Two-electron density-matrix bounds for PO₂ with O1–P–O2 at 165°, (7e, 5o)

The model geometry is C2v, with these bond lengths in Å: each P–O 1.48. Angle: O1–P–O2 134°. From there the angle O1–P–O2 is set to 165°. H is the Coulomb Hamiltonian of 7 electrons in the 5 natural orbitals of a ²A₁ CASSCF/cc-pVDZ solution, with 12 inner orbitals (6 a₁, 2 b₁, 4 b₂) kept full. This finite model is defined by its integrals in double precision, and its lower bounds say nothing about the continuum.

Orbitals (C2v labels; main atomic weights):
1 (a₁): σ(P–O); O 2p 53%, P 3s 25%
2 (b₂): σ(P–O); O 2p 84%, P 3p 13%
3 (a₂): nonbonding π; O 2p 97%
4 (a₁): σ*(P–O); P 3s 39%, O 2p 35%
5 (b₁): π*(P–O); P 3p 62%, O 2p 35%

The determinant Φ with occupations |22210⟩ and unpaired spins up lies at −490.3798 hartree. E is H's lowest doublet eigenvalue, in millihartree (mEh) from there, and −E will be called the correlation energy. How closely does each positivity condition bound E, and what does it forbid?

Energy bounds are rounded outwards (lower ones down, upper ones up). The gaps and percentages that follow come from the printed numbers, and are rounded up where marked ≤ and down where marked ≥.

⟨H⟩ is linear in the one- and two-electron density matrices (the moments), so its minimum under conditions that every state obeys is a lower bound, here certified in interval arithmetic. The minimizing moments are called the optimum. With annihilators a, occupations n = a†a and their total N, ⟨B†B⟩ ≥ 0 for any linear combination B of monomials aa (D), a†a† (Q) or a†a (G). For aaa (T1) or a†aa (T2), the three-electron terms cancel in ⟨B†B + BB†⟩ ≥ 0. With S_z = S = 1/2, the sum rules are ⟨X(N↑ − 4)⟩ = ⟨X(N↓ − 3)⟩ = ⟨XS₊⟩ = 0 for X = 1 or a†a. They fix 6 ↑↑, 12 ↑↓ and 3 ↓↓ electron pairs, and 0, 2 and 1 hole pairs. The 141 distinct moments fill blocks of these sizes.
operators | A₁ | A₂ | B₁ | B₂
D, Q, ΔS_z = 0 | 7 | 6 | 6 | 6
D, Q, ΔS_z = ±1 | 1 | 3 | 3 | 3
G, ΔS_z = 0 | 14 | 12 | 12 | 12
G, ΔS_z = ±1 | 7 | 6 | 6 | 6
T1, ΔS_z = ±1/2 | 11 | 13 | 13 | 13
T1, ΔS_z = ±3/2 | 1 | 3 | 3 | 3
T2, ΔS_z = ±1/2 | 43 | 44 | 44 | 44
T2, ΔS_z = ±3/2 | 11 | 13 | 13 | 13

H couples Φ by V = 123 mEh to a function with occupations |22012⟩ that lies Δ = 846 above it, so those two alone reach about Δ/2 − √(V² + Δ²/4) = −18. Full CI (10 ²A₁ functions) gives a state Ψ with the leading weights |22210⟩ 0.9689, |22012⟩ 0.0152, |21121⟩ 0.0137, |12202⟩ 0.0010, |02212⟩ 0.0007, |12022⟩ 0.0004 and occupations 1.997, 1.986, 1.955, 1.013, 0.049. Ψ proves E ≤ −31.6425 and is numerically exact, so a lower bound's gap to that is its own slack. Among cheaper upper bounds, CISD (8 functions) gives −31.13, with excitations counted by orbital occupations.

In the ladder, Pauli caps each spin orbital at one electron. An eigenvalue is the least value of a condition's mean square over B with coefficients of norm 1, and the last column has those below −10⁻⁵ of the next two conditions, at each optimum.
conditions | E ≥ | gap | gap over −E | seconds | eigenvalues
D | −3809 | 3777.3575 | 11938% | 0.03 | Q −2.5, G −8.9
D+Pauli | −2345 | 2313.3575 | 7311% | 0.03 | Q −1.0, G −4.7
DQ | −69.5 | 37.8575 | 120% | 0.04 | G −0.13, T1 −0.13
DG | −34.75 | 3.1075 | 9.8% | 0.06 | Q −0.015, T1 −0.013
DQG | −32.215 | 0.5725 | 1.8% | 0.09 | T1 −0.00090, T2 −0.0013
DQG+T1 | −31.7779 | 0.1354 | 0.43% | 0.1 | T2 −0.00079
DQG+T2 | −31.6426 | 0.0001 | ≤ 0.00032% | 0.3 | –
DQG+T1+T2 | −31.6426 | 0.0001 | ≤ 0.00032% | 0.3 | –

D alone lets orbital 2 [σ(P–O)] hold 3.50 electrons, and Pauli closes 39% of the D gap.

The D+Pauli optimum violates Q, for example on orbitals 2 [σ(P–O)] and 3 [nonbonding π]. For B = a†₂↑a†₃↑, B†B = (1−n₂↑)(1−n₃↑) = 1 − n₂↑ − n₃↑ + n₂↑n₃↑ has the rounded mean 0.000 in Ψ, but −1.000 in that optimum. In all, Q closes 98% of the D+Pauli gap. Imposing this inequality alone gives E ≥ −2323, or 1.0% of the gain from Q. All of Q on these 2 orbitals gives E ≥ −2291, or 2.4% of that gain.

The DQ optimum violates G, for example on orbitals 2 [σ(P–O)], 3 [nonbonding π], 4 [σ*(P–O)] and 5 [π*(P–O)]. Take B₁ = a†₅↑a₃↑, B₂ = a†₄↓a₂↓ and B₃ = a†₃↓a₅↓.
rounded mean of | Ψ | DQ
B₁†B₁ = n₃↑(1−n₅↑) = n₃↑ − n₃↑n₅↑ | 0.975 | 0.945
B₂†B₂ = n₂↓(1−n₄↓) = n₂↓ − n₂↓n₄↓ | 0.986 | 0.942
B₃†B₃ = (1−n₃↓)n₅↓ = n₅↓ − n₃↓n₅↓ | 0.021 | 0.051
B₁†B₂ = a†₃↑a₅↑a†₄↓a₂↓ = −a†₃↑a†₄↓a₅↑a₂↓ | −0.009 | 0.000
B₁†B₃ = a†₃↑a₅↑a†₃↓a₅↓ = a†₃↑a†₃↓a₅↓a₅↑ | −0.121 | −0.220
B₂†B₃ = a†₂↓a₄↓a†₃↓a₅↓ = a†₂↓a†₃↓a₅↓a₄↓ | 0.075 | 0.220
For B = B₁ − B₂ + 4B₃, the last column gives ⟨B†B⟩ = 0.945 + 0.942 + 16×0.051 − 2×0.000 − 8×0.220 − 8×0.220 = −0.817, against 0.747 in Ψ. In all, G closes 98% of the DQ gap. Imposing this 3×3 block alone gives E ≥ −56.3, or 35% of the gain from G. All of G on these 4 orbitals gives E ≥ −33.73, or 96% of that gain.

The DG optimum violates Q, for example on orbitals 3 [nonbonding π] and 5 [π*(P–O)]. Take B₁ = a†₅↑a†₅↓ and B₂ = a†₃↑a†₃↓.
rounded mean of | Ψ | DG
B₁†B₁ = (1−n₅↑)(1−n₅↓) = 1 − n₅↑ − n₅↓ + n₅↑n₅↓ | 0.969 | 0.964
B₂†B₂ = (1−n₃↑)(1−n₃↓) = 1 − n₃↑ − n₃↓ + n₃↑n₃↓ | 0.016 | 0.011
B₁†B₂ = a₅↓a₅↑a†₃↑a†₃↓ = a†₃↑a†₃↓a₅↓a₅↑ | −0.121 | −0.124
In the last column the cross term's size exceeds the Cauchy–Schwarz limit √(0.964×0.011) = 0.103. For B = B₁ + 6B₂, ⟨B†B⟩ = 0.964 + 36×0.011 − 12×0.124 = −0.128, against 0.093 in Ψ. In all, Q closes 82% of the DG gap. Imposing this 2×2 block alone gives E ≥ −34.39, or 14% of the gain from Q. All of Q on these 2 orbitals gives E ≥ −34.36, or 15% of that gain.

The DQG optimum violates T1, for example on orbitals 2 [σ(P–O)], 3 [nonbonding π], 4 [σ*(P–O)] and 5 [π*(P–O)]. Take B₁ = a₃↓a₃↑a₂↓ and B₂ = a₅↑a₄↓a₃↓ (braces are anticommutators).
rounded mean of | Ψ | DQG
{B₁†, B₁} = n₂↓n₃↑n₃↓ + (1−n₂↓)(1−n₃↑)(1−n₃↓) = 1 − n₂↓ − n₃↑ − n₃↓ + n₂↓n₃↑ + n₂↓n₃↓ + n₃↑n₃↓ | 0.97058 | 0.96944
{B₂†, B₂} = n₃↓n₄↓n₅↑ + (1−n₃↓)(1−n₄↓)(1−n₅↑) | 0.00772 | 0.00826
{B₁†, B₂} = [n₃↓ + (1−n₃↓)]a†₂↓a†₃↑a₅↑a₄↓ = a†₂↓a†₃↑a₅↑a₄↓ | 0.08646 | 0.09089
In the last column the cross term's size exceeds the Cauchy–Schwarz limit √(0.96944×0.00826) = 0.08949. For B = B₁ − 10B₂, ⟨B†B + BB†⟩ = 0.96944 + 100×0.00826 − 20×0.09089 = −0.02236, against 0.01338 in Ψ. In all, T1 closes 76% of the DQG gap. Imposing this 2×2 block alone gives E ≥ −32.200, or 3.4% of the gain from T1. All of T1 on these 4 orbitals gives E ≥ −32.130, or 19% of that gain.

The DQG optimum violates T2, for example on orbitals 2 [σ(P–O)], 3 [nonbonding π], 4 [σ*(P–O)] and 5 [π*(P–O)]. Take B₁ = a†₅↓a₃↑a₂↓ and B₂ = a†₅↓a₅↑a₄↓.
rounded mean of | Ψ | DQG
{B₁†, B₁} = n₂↓n₃↑(1−n₅↓) + (1−n₂↓)(1−n₃↑)n₅↓ = n₅↓ + n₂↓n₃↑ − n₂↓n₅↓ − n₃↑n₅↓ | 0.9690 | 0.9679
{B₂†, B₂} = n₄↓n₅↑(1−n₅↓) + (1−n₄↓)(1−n₅↑)n₅↓ | 0.0078 | 0.0081
{B₁†, B₂} = [(1−n₅↓) + n₅↓]a†₂↓a†₃↑a₅↑a₄↓ = a†₂↓a†₃↑a₅↑a₄↓ | 0.0865 | 0.0909
In the last column the cross term's size exceeds the Cauchy–Schwarz limit √(0.9679×0.0081) = 0.0885. For B = B₁ − 10B₂, ⟨B†B + BB†⟩ = 0.9679 + 100×0.0081 − 20×0.0909 = −0.0401, against 0.0190 in Ψ. In all, T2 closes 99.98% of the DQG gap. Imposing this 2×2 block alone gives E ≥ −32.203, or 2.1% of the gain from T2. All of T2 on these 4 orbitals gives E ≥ −31.8173, or 69% of that gain.

The DQG+T1 optimum violates T2, for example on orbitals 1 [σ(P–O)], 3 [nonbonding π] and 5 [π*(P–O)]. Take B₁ = a†₅↑a₃↓a₁↓ and B₂ = a†₃↑a₅↓a₁↓.
rounded mean of | Ψ | DQG+T1
{B₁†, B₁} = n₁↓n₃↓(1−n₅↑) + (1−n₁↓)(1−n₃↓)n₅↑ = n₅↑ + n₁↓n₃↓ − n₁↓n₅↑ − n₃↓n₅↑ | 0.96926 | 0.96868
{B₂†, B₂} = n₁↓(1−n₃↑)n₅↓ + (1−n₁↓)n₃↑(1−n₅↓) | 0.01525 | 0.01509
{B₁†, B₂} = −[n₁↓ + (1−n₁↓)]a†₃↑a†₃↓a₅↓a₅↑ = −a†₃↑a†₃↓a₅↓a₅↑ | 0.12145 | 0.12146
In the last column the cross term's size exceeds the Cauchy–Schwarz limit √(0.96868×0.01509) = 0.12090. For B = B₁ − 8B₂, ⟨B†B + BB†⟩ = 0.96868 + 64×0.01509 − 16×0.12146 = −0.00892, against 0.00206 in Ψ. In all, T2 closes 99.9% of the DQG+T1 gap. Imposing this 2×2 block alone gives E ≥ −31.7682, or 7.2% of the gain from T2. All of T2 on these 3 orbitals gives E ≥ −31.7682, or 7.2% of that gain.

The optima's moments, here and above, are uncertified. In this selection, n with no arrow counts both spins, and S is an orbital's spin.
rounded mean of | Ψ | DQG+T1+T2 | DQG+T1 | DQG | DQ
n₁ | 1.997 | 1.997 | 1.997 | 1.997 | 1.992
n₂ | 1.986 | 1.986 | 1.985 | 1.985 | 1.948
n₃ | 1.955 | 1.955 | 1.955 | 1.953 | 1.897
n₄ | 1.013 | 1.013 | 1.013 | 1.014 | 1.055
n₅ | 0.049 | 0.049 | 0.049 | 0.051 | 0.107
a†₅↑a†₅↓a₃↓a₃↑ | −0.121 | −0.121 | −0.121 | −0.124 | −0.220
a†₅↑a†₅↓a₁↓a₁↑ | −0.026 | −0.026 | −0.026 | −0.028 | −0.029
a†₅↑a†₅↓a₂↓a₂↑ | −0.009 | −0.009 | −0.009 | −0.008 | −0.008
S₃·S₅ | −0.010 | −0.010 | −0.010 | −0.011 | 0.000

So −31.6426 ≤ E ≤ −31.6425. CISD provably holds at least 31.13/32.215 ≥ 96.6% of the correlation energy by DQG, and 31.13/31.6426 ≥ 98.3% by DQG+T1+T2.